Ground-state phase diagram of the Ising model on the square lattice of alternating rows

The infinite square lattice of alternating rows consists of the integer points (x, y), of type A for even y and B for odd y, with metric R² = x² + y². Each site has a spin σ = ±1, and H = Σ J σᵢσⱼ, counting each pair once, with couplings labelled by symmetry class.

class | R² | example | pairs per site
1 | 1 | (0,0) to (0,1), A–B | 1
1′ | 1 | (0,0) to (1,0), A–A | 1/2
1″ | 1 | (0,1) to (1,1), B–B | 1/2
4′ | 5 | (0,0) to (1,2), A–A | 1

Bound the ground-state energy per site, E₀, for all real J₁, J₁′, J₁″ and J₄′.

With spatial averages C = ⟨σᵢσⱼ⟩, the energy per site is E = J₁C₁ + (1/2)J₁′C₁′ + (1/2)J₁″C₁″ + J₄′C₄′. An inequality that holds in every state of a small cluster can be averaged over all the cluster's symmetry images. That makes it a linear constraint on these moments in any configuration, periodic or not. Below, a, b, c, … are the values on a cluster's sites, in order, and brackets give the classes of their pairs.

On the 4-site cluster a (1,0), b (0,0), c (0,1), d (0,2) [bc, cd in class 1; ab in 1′; da in 4′], one of a = b, b = c, c = d, d ≠ a must fail. Their failure rates obey (1 − C₁′)/2 + 2(1 − C₁)/2 + (1 + C₄′)/2 ≥ 1, or L₁ = 2 − 2C₁ − C₁′ + C₄′ ≥ 0.
On the square a (1,0), b (0,0), c (0,1), d (1,1) [bc, da in 1; ab in 1′; cd in 1″], one of a = b, b = c, c ≠ d, d = a must fail. Their failure rates obey (1 − C₁′)/2 + 2(1 − C₁)/2 + (1 + C₁″)/2 ≥ 1, or L₂ = 2 − 2C₁ − C₁′ + C₁″ ≥ 0.
On the parallelogram a (1,2), b (1,1), c (0,1), d (0,0) [ab, cd in 1; bc in 1″; da in 4′], one of a = b, b = c, c = d, d ≠ a must fail. Their failure rates obey 2(1 − C₁)/2 + (1 − C₁″)/2 + (1 + C₄′)/2 ≥ 1, or L₃ = 2 − 2C₁ − C₁″ + C₄′ ≥ 0.
On the sites of L₃, one of a = b, b ≠ c, c = d, d = a must fail. Their failure rates obey 2(1 − C₁)/2 + (1 + C₁″)/2 + (1 − C₄′)/2 ≥ 1, or L₄ = 2 − 2C₁ + C₁″ − C₄′ ≥ 0.
On the square a (1,0), b (1,1), c (0,1), d (0,0) [ab, cd in 1; da in 1′; bc in 1″], one of a = b, b = c, c = d, d ≠ a must fail. Their failure rates obey 2(1 − C₁)/2 + (1 − C₁″)/2 + (1 + C₁′)/2 ≥ 1, or L₅ = 2 − 2C₁ + C₁′ − C₁″ ≥ 0.
On a (0,0), b (0,1), c (0,2), d (1,0) [ab, bc in 1; da in 1′; cd in 4′], one of a = b, b = c, c = d, d ≠ a must fail. Their failure rates obey 2(1 − C₁)/2 + (1 − C₄′)/2 + (1 + C₁′)/2 ≥ 1, or L₆ = 2 − 2C₁ + C₁′ − C₄′ ≥ 0.
On the sites of L₁, one of a = b, b ≠ c, c ≠ d, d ≠ a must fail. Their failure rates obey (1 − C₁′)/2 + 2(1 + C₁)/2 + (1 + C₄′)/2 ≥ 1, or L₇ = 2 + 2C₁ − C₁′ + C₄′ ≥ 0.
On the sites of L₂, one of a = b, b ≠ c, c ≠ d, d ≠ a must fail. Their failure rates obey (1 − C₁′)/2 + 2(1 + C₁)/2 + (1 + C₁″)/2 ≥ 1, or L₈ = 2 + 2C₁ − C₁′ + C₁″ ≥ 0.
On the sites of L₃, one of a ≠ b, b = c, c ≠ d, d ≠ a must fail. Their failure rates obey 2(1 + C₁)/2 + (1 − C₁″)/2 + (1 + C₄′)/2 ≥ 1, or L₉ = 2 + 2C₁ − C₁″ + C₄′ ≥ 0.
On the parallelogram a (1,2), b (0,0), c (0,1), d (1,1) [bc, da in 1; cd in 1″; ab in 4′], one of a = b, b ≠ c, c ≠ d, d ≠ a must fail. Their failure rates obey (1 − C₄′)/2 + 2(1 + C₁)/2 + (1 + C₁″)/2 ≥ 1, or L₁₀ = 2 + 2C₁ + C₁″ − C₄′ ≥ 0.
On the sites of L₂, one of a ≠ b, b ≠ c, c = d, d ≠ a must fail. Their failure rates obey (1 + C₁′)/2 + 2(1 + C₁)/2 + (1 − C₁″)/2 ≥ 1, or L₁₁ = 2 + 2C₁ + C₁′ − C₁″ ≥ 0.
On a (1,0), b (0,2), c (0,1), d (0,0) [bc, cd in 1; da in 1′; ab in 4′], one of a = b, b ≠ c, c ≠ d, d ≠ a must fail. Their failure rates obey (1 − C₄′)/2 + 2(1 + C₁)/2 + (1 + C₁′)/2 ≥ 1, or L₁₂ = 2 + 2C₁ + C₁′ − C₄′ ≥ 0.

These, with the obvious 1 + C₁′ ≥ 0, 1 − C₁′ ≥ 0, 1 + C₁″ ≥ 0, 1 − C₁″ ≥ 0, 1 + C₄′ ≥ 0 and 1 − C₄′ ≥ 0, enclose a polytope with 10 vertices. As E is linear, its least value at a vertex bounds E₀ from below.

vertex | k with Lₖ = 0 | C₁ | C₁′ | C₁″ | C₄′ | E
I | 1, 2, 3, 4, 5, 6 | 1 | 1 | 1 | 1 | (2J₁ + J₁′ + J₁″ + 2J₄′)/2
II | 7, 8, 9, 10, 11, 12 | −1 | 1 | 1 | 1 | (J₁′ + J₁″ + 2J₄′ − 2J₁)/2
III | 1, 2, 3, 4, 5, 6 | 1 | −1 | −1 | −1 | (2J₁ − J₁′ − J₁″ − 2J₄′)/2
IV | 1, 3, 7, 9 | 0 | 1 | 1 | −1 | (J₁′ + J₁″ − 2J₄′)/2
V | 2, 4, 8, 10 | 0 | 1 | −1 | 1 | (J₁′ − J₁″ + 2J₄′)/2
VI | 5, 6, 11, 12 | 0 | −1 | 1 | 1 | (J₁″ + 2J₄′ − J₁′)/2
VII | 3, 5, 9, 11 | 0 | −1 | 1 | −1 | (J₁″ − J₁′ − 2J₄′)/2
VIII | 4, 6, 10, 12 | 0 | −1 | −1 | 1 | (2J₄′ − J₁′ − J₁″)/2
IX | 7, 8, 9, 10, 11, 12 | −1 | −1 | −1 | −1 | (−2J₁ − J₁′ − J₁″ − 2J₄′)/2
X | 1, 2, 7, 8 | 0 | 1 | −1 | −1 | (J₁′ − J₁″ − 2J₄′)/2

Periodic structures realize these:
I: σ = +1 everywhere.
II: σ = −1 on type A and σ = +1 on type B.
III: σ = −1 only where x ≡ 0 mod 2 (4-site cell).
IV: σ = −1 only where y ≡ 0, 1 mod 4 (4-site cell).
V: σ = −1 only where 2x + y ≡ 1 mod 4 (4-site cell).
VI: σ = +1 only where 2x + y ≡ 0 mod 4 (4-site cell).
VII: σ = +1 only at (0,0), with periods (2,0), (0,2) (4-site cell).
VIII: σ = −1 only where 2x + y ≡ 0, 3 mod 4 (4-site cell).
IX: σ = −1 only where x + y ≡ 0 mod 2 (4-site cell).
X: σ = −1 only where 4x + y ≡ 0, 1, 4, 7 mod 8 (8-site cell).

As all 10 are realized, the bound is always exact. A realized vertex is a ground state wherever no adjacent vertex (in brackets) is lower, for example:
VIII: J₁ + J₁′ + J₁″ ≥ 0 (I), J₁′ + J₁″ ≥ J₁ (II), J₁ ≥ 2J₄′ (III), J₁′ ≥ 0 (V), J₁″ ≥ 0 (VI), J₁ + 2J₄′ ≤ 0 (IX).
IX: J₁′ + J₁″ + 2J₄′ ≥ 0 (II), J₁ ≥ 0 (III), J₁ + J₁′ + J₁″ ≥ 0 (IV), J₁ + J₁′ + 2J₄′ ≥ 0 (V), J₁ + J₁″ + 2J₄′ ≥ 0 (VI), J₁ + J₁″ ≥ 0 (VII), J₁ + 2J₄′ ≥ 0 (VIII), J₁ + J₁′ ≥ 0 (X).
X: J₁ + J₁″ + 2J₄′ ≥ 0 (I), J₁″ + 2J₄′ ≥ J₁ (II), J₁ ≥ J₁′ (III), J₁″ ≥ 0 (IV), J₄′ ≥ 0 (V), J₁ + J₁′ ≤ 0 (IX).

The last table starts from the box in which each moment has its own range, and admits the Lₖ by cluster size. It counts the region's vertices and those that a structure realizes. The searches whose results were kept took 0.02 s, with candidate clusters and inequalities already listed.

inequalities | vertices | realized | relative volume
none | 16 | 4 | 2.00
up to 4 sites | 10 | 10 | 1.00